Two-orbital bosons with pair exchange on the simple cubic lattice at filling 2

Each site of the infinite simple cubic lattice holds any number of bosons a and b, with n = n_a + n_b. A site has 6 neighbours.
H = −Σ_⟨ij⟩ K_ij + Σ u_i, with K_ij = a_i†a_j + b_i†b_j + h.c. and u = (11/2)n(n − 1) − ½(a†² + b†²)(a² + b²).
Bound e, the lowest energy per site at mean density ⟨n⟩ = 2.

Bounds and percentage ranges are rounded outwards (lower ends down, upper ends up). Gaps and other percentages come from the printed numbers.

Anderson's bound writes H as a sum of overlapping cluster Hamiltonians h, each at least its lowest level. A chemical potential handles the density: replacing u by v = u − 7.2n shifts e by −14.4. Each h conserves N = Σ n, so small N can be diagonalized (levels at or near the minimum are rounded down, to certified floors). For the tail of large N, h is bounded by a sum of one-site floors, since ±K_ij ≤ n_i + n_j, and (a†² + b†²)(a² + b²) ≤ n² gives u ≥ −(11/2)n + 5n².
A bond has h = −K₁₂ + (1/6)(v₁ + v₂). For N = 0…5 the lowest levels are 0, −2.2, −3.786, −4.5174, −4.5181, −3.625. For whole n the floor is (5/6)n² − (187/60)n ≥ 2n − 7.85 on each end, so h ≥ 2N − 15.7, which is at least −3.7 from N = 6 on. So e ≥ 14.4 + 3 × (−4.5181) ≥ 0.845.

Trial states bound e from above. The best Gutzwiller product of one-site states that was found has probabilities P(0), P(1), … ≈ 0.019, 0.246, 0.486, 0.216, 0.031, 0.002, <0.001, … with a condensate amplitude of 1.29. From its unrounded amplitudes, on-site energy 13.1984 and hopping −10.0439 give e ≤ 3.155. Products of clusters of 2 sites, holding 1/6 of the bonds, give 3.132.

In the table, a cluster's bonds first have equal weights within a class, each with its share of its ends. Then each u, n and bond gets its own weight. The chemical potential is optimized for every entry. Sectors up to the listed N are certified one by one, on symmetric states, which hold the lowest level by Perron–Frobenius. Gaps from the reweighted bounds to 3.132 are relative to T = 10.1, the size of the hopping energy in the cluster product.
clusters | sites | N ≤ | states in the largest sector | e ≥ (equal) | e ≥ (reweighted) | gap | seconds
bonds | 2 | 18 | 670 | 0.845 | 0.845 | 23% | 0.3
pairs of adjacent bonds | 3 | 10 | 1547 | 1.664 | 1.711 | 14% | 0.4
4-rings | 4 | 12 | 6856 | 2.027 | 2.027 | 11% | 0.9

At the optimum the 4-site cluster has N = 8, and P(n) ≈ 0.014, 0.227, 0.527, 0.212, 0.020, <0.001, …, against 0.019, 0.246, 0.487, 0.216, 0.030, 0.002, <0.001, … in the cluster product. Thus 2.027 ≤ e ≤ 3.132, and the Gutzwiller bound is too high by 0.22% to 12% of T.

With the hopping scaled by s, using reweighted 4-rings:
s | e ≥ | Gutzwiller e ≤
1/4 | 8.551 | 9.001
1/2 | 6.931 | 7.779
3/4 | 4.593 | 5.589
5/4 | −0.649 | 0.589
3/2 | −3.393 | −2.062
2 | −9.009 | −7.527
As e is concave in s, the true hopping energy at s = 1 is at least (−9.009 − 3.132)/1 = −12.141 and at most (3.132 − 6.931)/0.5 = −7.598.